Cluster expansion of a lattice gas on the hcp lattice: how to share the energy among clusters

The infinite hcp lattice consists of the integer points (x, y, z) with x − y ≡ 0 mod 3 for even z and x − y ≡ 1 mod 3 for odd z, with metric R² = x² + xy + y² + 2z². Each site has an occupation n = 0 or 1, and H = Σ V nᵢnⱼ + Σ W nᵢnⱼnₖ − Σ μ nᵢ, counting each pair once, with couplings labelled by symmetry class. W₁ acts on every image of the equilateral triangle (0,0,0), (1,1,0), (−1,2,0) (1 per site). W₂ acts on every image of the equilateral triangle (0,0,0), (1,1,0), (1,0,1) (6 per site).

class | R² | example | pairs per site
1 | 3 | (0,0,0) to (1,1,0), Δz = 0 | 3
1′ | 3 | (0,0,0) to (1,0,1), Δz = ±1 | 3
3 | 8 | (0,0,0) to (0,0,2) | 1

Bound the ground-state energy per site, E₀, for (V₁, V₁′, V₃, W₁, W₂, μ) = (5, 3, −2, 2, 1, 27), (4, 2, 1, −2, 2, 9) and (3, 2, −1, 1, −1, 13).

Lower bounds given as decimals are rounded down. Gaps come from the printed bounds.

With spatial averages θ = ⟨n⟩, P = ⟨nᵢnⱼ⟩ and T = ⟨nᵢnⱼnₖ⟩, the energy per site is E = 3V₁P₁ + 3V₁′P₁′ + V₃P₃ + W₁T₁ + 6W₂T₂ − μθ. If a cluster's energy ε averages to E over its symmetry images, then E₀ ≥ min ε. Equal shares divide each coefficient by the number of such terms in the cluster. Optimized shares, from a linear program, move weight between terms that are congruent under the lattice's symmetries. Consistent marginals also allow differences of congruent products that are not in H, which average to zero too. Every bound is checked exactly on all states. The clusters need not be nested, and a site's letter also stands for its value.

sites | cluster | terms in θ, P₁, P₁′, P₃, T₁, T₂ | states up to symmetry
5 | a (0,0,0), b (1,0,1), c (−1,1,1), d (0,2,1), e (0,0,2) | 5, 3, 4, 1, 1, 2 | 18
8 | a (1,0,−1), b (1,−2,0), c (2,−1,0), d (0,0,0), e (3,0,0), f (1,1,0), g (−1,2,0), k (1,0,1) | 8, 9, 6, 1, 3, 6 | 60
9 | a (0,0,0), b (1,1,0), c (−1,2,0), d (1,0,1), e (−1,1,1), f (0,2,1), g (0,0,2), k (1,1,2), l (−1,2,2) | 9, 9, 12, 3, 3, 12 | 74
10 | a (0,0,0), b (1,1,0), c (−1,2,0), d (0,−1,1), e (1,0,1), f (−1,1,1), g (0,2,1), k (0,0,2), l (1,1,2), m (−1,2,2) | 10, 11, 14, 3, 3, 16 | 336
12 | a (1,0,−1), b (−1,1,−1), c (0,2,−1), d (2,−1,0), e (0,0,0), f (−2,1,0), g (1,1,0), k (−1,2,0), l (0,3,0), m (1,0,1), o (−1,1,1), p (0,2,1) | 12, 15, 18, 3, 3, 24 | 484

The 5-site cluster can be checked by hand. The table below lists its states up to symmetry, with their sums of the terms in θ, P₁, P₁′, P₃, T₁, T₂, and their energies.
For (5, 3, −2, 2, 1, 27), equal shares for (θ, P₁, P₁′, P₃, T₁, T₂) are (−27/5, 5, 9/4, −2, 2, 3), which gives ε₁ ≥ −91/5. Adding (103/30)(a + e) − (103/30)(b + c) − (2/3)(bd + cd) + (4/3)bc, which averages to 0, gives ε₁′ ≥ −34/3.
For (4, 2, 1, −2, 2, 9), equal shares are (−9/5, 4, 3/2, 1, −2, 6), which gives ε₂ ≥ −22/5. Adding (4/5)(a + e) + (2/15)d − (13/15)(b + c), which averages to 0, gives ε₂′ ≥ −8/3.
For (3, 2, −1, 1, −1, 13), equal shares are (−13/5, 3, 3/2, −1, 1, −3), which gives ε₃ ≥ −44/5. Adding (8/5)(a + e) + (4/15)d − (26/15)(b + c) − (5/3)(bd + cd) + (10/3)bc, which averages to 0, gives ε₃′ ≥ −16/3.

abcde | sums of its terms | 20ε₁ | 60ε₁′ | 10ε₂ | 6ε₂′ | 10ε₃ | 6ε₃′
00000 | 0, 0, 0, 0, 0, 0 | 0 | 0 | 0 | 0 | 0 | 0
00001 | 1, 0, 0, 0, 0, 0 | −108 | −118 | −18 | −6 | −26 | −6
00010 | 1, 0, 0, 0, 0, 0 | −108 | −324 | −18 | −10 | −26 | −14
00011 | 2, 0, 0, 0, 0, 0 | −216 | −442 | −36 | −16 | −52 | −20
00100 | 1, 0, 0, 0, 0, 0 | −108 | −530 | −18 | −16 | −26 | −26
00101 | 2, 0, 1, 0, 0, 0 | −171 | −513 | −21 | −13 | −37 | −23
00110 | 2, 1, 0, 0, 0, 0 | −116 | −594 | 4 | −2 | −22 | −32
00111 | 3, 1, 1, 0, 0, 0 | −179 | −577 | 1 | 1 | −33 | −29
01100 | 2, 1, 0, 0, 0, 0 | −116 | −680 | 4 | −8 | −22 | −14
01101 | 3, 1, 2, 0, 0, 1 | −74 | −348 | 76 | 40 | −48 | −20
01110 | 3, 3, 0, 0, 1, 0 | 16 | −364 | 46 | 18 | 22 | −6
01111 | 4, 3, 2, 0, 1, 1 | 58 | −32 | 118 | 66 | −4 | −12
10001 | 2, 0, 0, 1, 0, 0 | −256 | −356 | −26 | −6 | −62 | −18
10011 | 3, 0, 0, 1, 0, 0 | −364 | −680 | −44 | −16 | −88 | −32
10101 | 3, 0, 2, 1, 0, 0 | −274 | −616 | −14 | −4 | −58 | −26
10111 | 4, 1, 2, 1, 0, 0 | −282 | −680 | 8 | 10 | −54 | −32
11101 | 4, 1, 4, 1, 0, 2 | −72 | −136 | 158 | 94 | −84 | −32
11111 | 5, 3, 4, 1, 1, 2 | 60 | 180 | 200 | 120 | −40 | −24

For (5, 3, −2, 2, 1, 27), take particles only where x + y ≡ 0 mod 2 (4-site cell, B19 order). Its moments (θ, P₁, P₁′, P₃, T₁, T₂) are (1/2, 1/6, 1/6, 1/2, 0, 0), so E₀ ≤ −21/2. The table gives a lowest state of each cluster under equal shares, and its lower bounds. Gaps, in brackets, are relative to the ordering energy (a uniformly random configuration’s energy minus this one’s), −7 + 21/2 = 7/2. Consistent marginals gain nothing over optimized shares on these clusters.

sites | lowest state | equal | optimized
5 | 10011 | −91/5 (220%) | −34/3 (24%)
8 | 11001011 | −151/8 (239%) | −21/2
9 | 011010011 | −23/2 (29%) | −34/3 (24%)
10 | 1011001101 | −12.235 (50%) | −21/2
12 | 011101001011 | −157/12 (74%) | −21/2

So E₀ = −21/2. On 5 sites equal shares pick 10011, which, averaged over the cluster's symmetries, gives ⟨b⟩ = 0 but ⟨a⟩ = 1, although these are congruent.

For (4, 2, 1, −2, 2, 9), take particles only where x + z ≡ 0 mod 3 (6-site cell, space group C2/c). Its moments are (1/3, 0, 1/9, 0, 0, 0), so E₀ ≤ −7/3. Gaps, in brackets, are relative to the ordering energy, 3/2 + 7/3 = 23/6. Consistent marginals gain nothing over optimized shares on these clusters. An entry “same” repeats the bound to its left.

sites | lowest state | equal | optimized
5 | 10011 | −22/5 (54%) | −8/3 (8.7%)
8 | 11001011 | −37/8 (60%) | −7/3
9 | 001100001 | −8/3 (8.7%) | same
10 | 0011001010 | −96/35 (11%) | −7/3
12 | 001101001010 | −37/12 (20%) | −7/3

So E₀ = −7/3.

For (3, 2, −1, 1, −1, 13), take vacancies only where x + y ≡ 0 mod 3 (6-site cell, space group Cmcm). Its moments are (2/3, 1/3, 4/9, 2/3, 0, 2/9), so E₀ ≤ −5. Gaps, in brackets, are relative to the ordering energy, −29/8 + 5 = 11/8. Consistent marginals gain nothing over optimized shares on these clusters.

sites | lowest state | equal | optimized
5 | 10011 | −44/5 (276%) | −16/3 (24%)
8 | 11001011 | −73/8 (300%) | −5
9 | 011011011 | −16/3 (24%) | same
10 | 0111001011 | −5.867 (63%) | −5
12 | 011101011011 | −173/30 (56%) | −5

So E₀ = −5.

The linear programs for the two largest clusters took 0.2 s on 10 sites and 0.2 s on 12 sites.